Casimir inequalities for a spin-(3/2, ½) Heisenberg strip with two sites, one pentagon and one hexagon per cell

Each cell n ∈ ℤ has spins aₙ and bₙ of lengths 3/2 and ½ (ħ = 1), and

H = Σₙ [aₙ·bₙ + bₙ·aₙ₊₁ + aₙ·aₙ₊₂].

Bound the ground-state energy per cell, e, in exact rationals by adding angular momenta.

Bounds are rounded outwards (lower ones down, upper ones up), but a fraction's decimal after ≈ is rounded to the nearest. The gap and percentages come from the printed bounds, and the one after “at most” is rounded up.

Averaged over n, let x = ⟨aₙ·bₙ + bₙ·aₙ₊₁⟩/2 and y = ⟨aₙ·aₙ₊₂⟩, so that e = 2x + y. A block here is two groups of spins, with one coupling inside each and one between them. The pairs in a group of total length A add up to [A(A + 1) − Σs(s + 1)]/2, and groups of lengths A ≥ B have a scalar product in [−B(A + 1), AB]. A block's lowest level, averaged over its images under the lattice's symmetries, is a linear inequality on the means, and a linear program combines these.

Single bonds give x ≥ −5/4 and y ≥ −15/4, so e ≥ −5/2 − 15/4 = −25/4 = −6.25.

Blocks of three spins:
- b₁·(a₁ + a₂) ≥ −½×(3 + 1), so x ≥ −1 (the last optimum had −5/4).
- a₃·(a₁ + a₅) ≥ −3/2×(3 + 1), so y ≥ −3 (was −15/4).
Then e = 2x + y ≥ −2 − 3 = −5. An optimal point is x = −1, y = −3.

Blocks of four spins:
- a₃·(a₁ + b₂ + a₅) ≥ −3/2×(7/2 + 1), so x + 2y ≥ −27/4 (was −7).
Then e = (3/2)x + (1/2)(x + 2y) ≥ −3/2 − 27/8 = −39/8 = −4.875. An optimal point is x = −1, y = −23/8.

Blocks of five spins:
- a₃·(a₁ + b₂ + b₃ + a₅) ≥ −3/2×(4 + 1), so x + y ≥ −15/4 (was −31/8).
Then e = x + (x + y) ≥ −1 − 15/4 = −19/4 = −4.75. An optimal point is x = −1, y = −11/4. Such blocks of six gain nothing in x and y alone.

Bring in the uncoupled p = ⟨aₙ·aₙ₊₁⟩, which must cancel in the end:
- With a₁ + a₂ of length 0, 1, 2 or 3, 6 b₁·(a₁ + a₂) + a₁·a₂ is at least 0 − 15/4 = −15/4, −6 − 11/4 = −35/4, −9 − 3/4 = −39/4 or −12 + 9/4 = −39/4, so 12x + p ≥ −39/4.
- With a₁ + a₃ of length 0, 1, 2 or 3, −2 a₂·(a₁ + a₃) + 3 a₁·a₃ is at least 0 − 45/4 = −45/4, −3 − 33/4 = −45/4, −6 − 9/4 = −33/4 or −9 + 27/4 = −9/4, so 3y − 4p ≥ −45/4.
Then e = (14/15)(x + y) + (4/45)(12x + p) + (1/45)(3y − 4p) ≥ −7/2 − 13/15 − 1/4 = −277/60 ≈ −4.6167. An optimal point is x = −13/15, y = −173/60, p = 13/20.

Bring in the uncoupled q = ⟨aₙ·bₙ₊₁ + bₙ·aₙ₊₂⟩/2, r = ⟨aₙ·bₙ₊₂ + bₙ·aₙ₊₃⟩/2 and t = ⟨aₙ·aₙ₊₄⟩, which must cancel in the end:
- With a₁ + a₃ + b₃ of length ½, 3/2, 5/2 or 7/2, −a₂·(a₁ + a₃ + b₃) + a₁·a₃ + a₁·b₃ + a₃·b₃ is at least −3/4 − 15/4 = −9/2, −9/4 − 9/4 = −9/2, −15/4 + 1/4 = −7/2 or −21/4 + 15/4 = −3/2, so x + y − 2p − q + r ≥ −9/2.
- With a₁ + b₂ + a₅ of length ½, 3/2, 5/2 or 7/2, 7 a₃·(a₁ + b₂ + a₅) + 3 (a₁·b₂ + a₁·a₅ + b₂·a₅) is at least −35/4 − 45/4 = −20, −105/4 − 27/4 = −33, −147/4 + 3/4 = −36 or −189/4 + 45/4 = −36, so 7x + 14y + 3q + 3r + 3t ≥ −36.
- With a₁ + a₂ of length 0, 1, 2 or 3, −6 b₃·(a₁ + a₂) + a₁·a₂ is at least 0 − 15/4 = −15/4, −3 − 11/4 = −23/4, −6 − 3/4 = −27/4 or −9 + 9/4 = −27/4, so p − 6q − 6r ≥ −27/4.
- With a₁ + b₂ of length 1 or 2, −4 a₅·(a₁ + b₂) + 3 a₁·b₂ is at least −6 − 15/4 = −39/4 or −12 + 9/4 = −39/4, so 3q − 4r − 4t ≥ −39/4.
- a₁·a₅ ≤ 3/2×3/2, so t ≤ 9/4.
Then e = (27/353)(x + y − 2p − q + r) + (163/2471)(7x + 14y + 3q + 3r + 3t) + (43/353)(12x + p) + (11/353)(p − 6q − 6r) + (54/2471)(3q − 4r − 4t) − (39/353)t ≥ −243/706 − 5868/2471 − 1677/1412 − 297/1412 − 1053/4942 − 351/1412 = −6465/1412 ≈ −4.5786. An optimal point is x = −1195/1412, y = −4075/1412, p = 573/1412, q = 811/1412, r = 873/1412, t = 9/4.

All two-group blocks of up to six among nine consecutive spins (ordered a₁, b₁, a₂, …), with 12 unknowns, give e ≥ −4.4164 from 10 inequalities, a separate certificate that is not printed. The uncoupled p, q, r and t were picked with hindsight, by trying subsets of the means in this program's certificate.

From above, take products of blocks in which two groups at full length are coupled to their least total spin. The projection theorem gives the moments, and a bond between blocks has their product. Periods of 1, 2, 3 and 4 cells were searched.
- Single spins, repeated every four cells: point a₁, a₂, b₂, b₃, b₄ up and b₁, a₃, a₄ down. Then x = (−6×3/4 + 2×3/4)/8 = −3/8 and y = −9/4, so e ≤ −3.
- Pairs, repeated every four cells: couple a₂ with b₂ to total spin 1, pointing up, so that ⟨a₂·b₂⟩ = −5/4, ⟨aᶻ₂⟩ = 5/4 and ⟨bᶻ₂⟩ = −1/4; likewise a₄ with b₄, pointing down; point a₁, b₃ up and b₁, a₃ down. Then x = (−2×3/4 − 2×5/4 − 2×5/8 + 2×3/8)/8 = −9/16 and y = (−2×9/4 − 2×25/16)/4 = −61/32, so e ≤ −97/32 ≈ −3.0313.
- Up to five spins, repeated every four cells: couple a₁ + a₂ (spin 3) with b₁ + b₂ (spin 1) to total spin 2, pointing up, so that, for example, ⟨a₁·b₁⟩ = −1, ⟨aᶻ₁⟩ = 4/3 and ⟨bᶻ₁⟩ = −1/3; likewise a₃ + a₄ with b₃ + b₄, pointing down. Then x = (−6×1 + 2×4/9)/8 = −23/36 and y = −16/9, so e ≤ −55/18 ≈ −3.0556.

Numerically, weighted clusters of 9 spins certify e ≥ −4.760 (0.2 s for the best cluster tried), and a matrix-product state of bond dimension 32 certifies e ≤ −3.996 (2 s). The gap between the rational bounds −4.4164 (from all two-group blocks) and −55/18 is 1.36, about 34% of |e| ≈ 3.996. By the numerical bounds, the rational lower bound's own error is at most 31% of that gap.

The matrix-product state has x = −0.693, y = −2.611, p = 0.044, q = 0.470, r = 0.493 and t = 1.836 (uncertified). Its excess over −6465/1412, which includes its own error, is the sum of each inequality's slack times its multiplier:

inequality | slack | multiplier | product
x + y − 2p − q + r ≥ −9/2 | 1.131 | 27/353 | 0.087
7x + 14y + 3q + 3r + 3t ≥ −36 | 2.992 | 163/2471 | 0.197
12x + p ≥ −39/4 | 1.478 | 43/353 | 0.180
p − 6q − 6r ≥ −27/4 | 1.016 | 11/353 | 0.032
3q − 4r − 4t ≥ −39/4 | 1.844 | 54/2471 | 0.040
t ≤ 9/4 | 0.414 | 39/353 | 0.046

These products, from the rounded means, add up to 0.582.

With coupling J on the y bonds, e = 2x + Jy. Leaving out the uncoupled pairs, the inequalities above give:

J | optimal x, y | e ≥
0 to 2 | −1, −11/4 | −2 − (11/4)J
2 to 4 | −3/4, −3 | −3/2 − 3J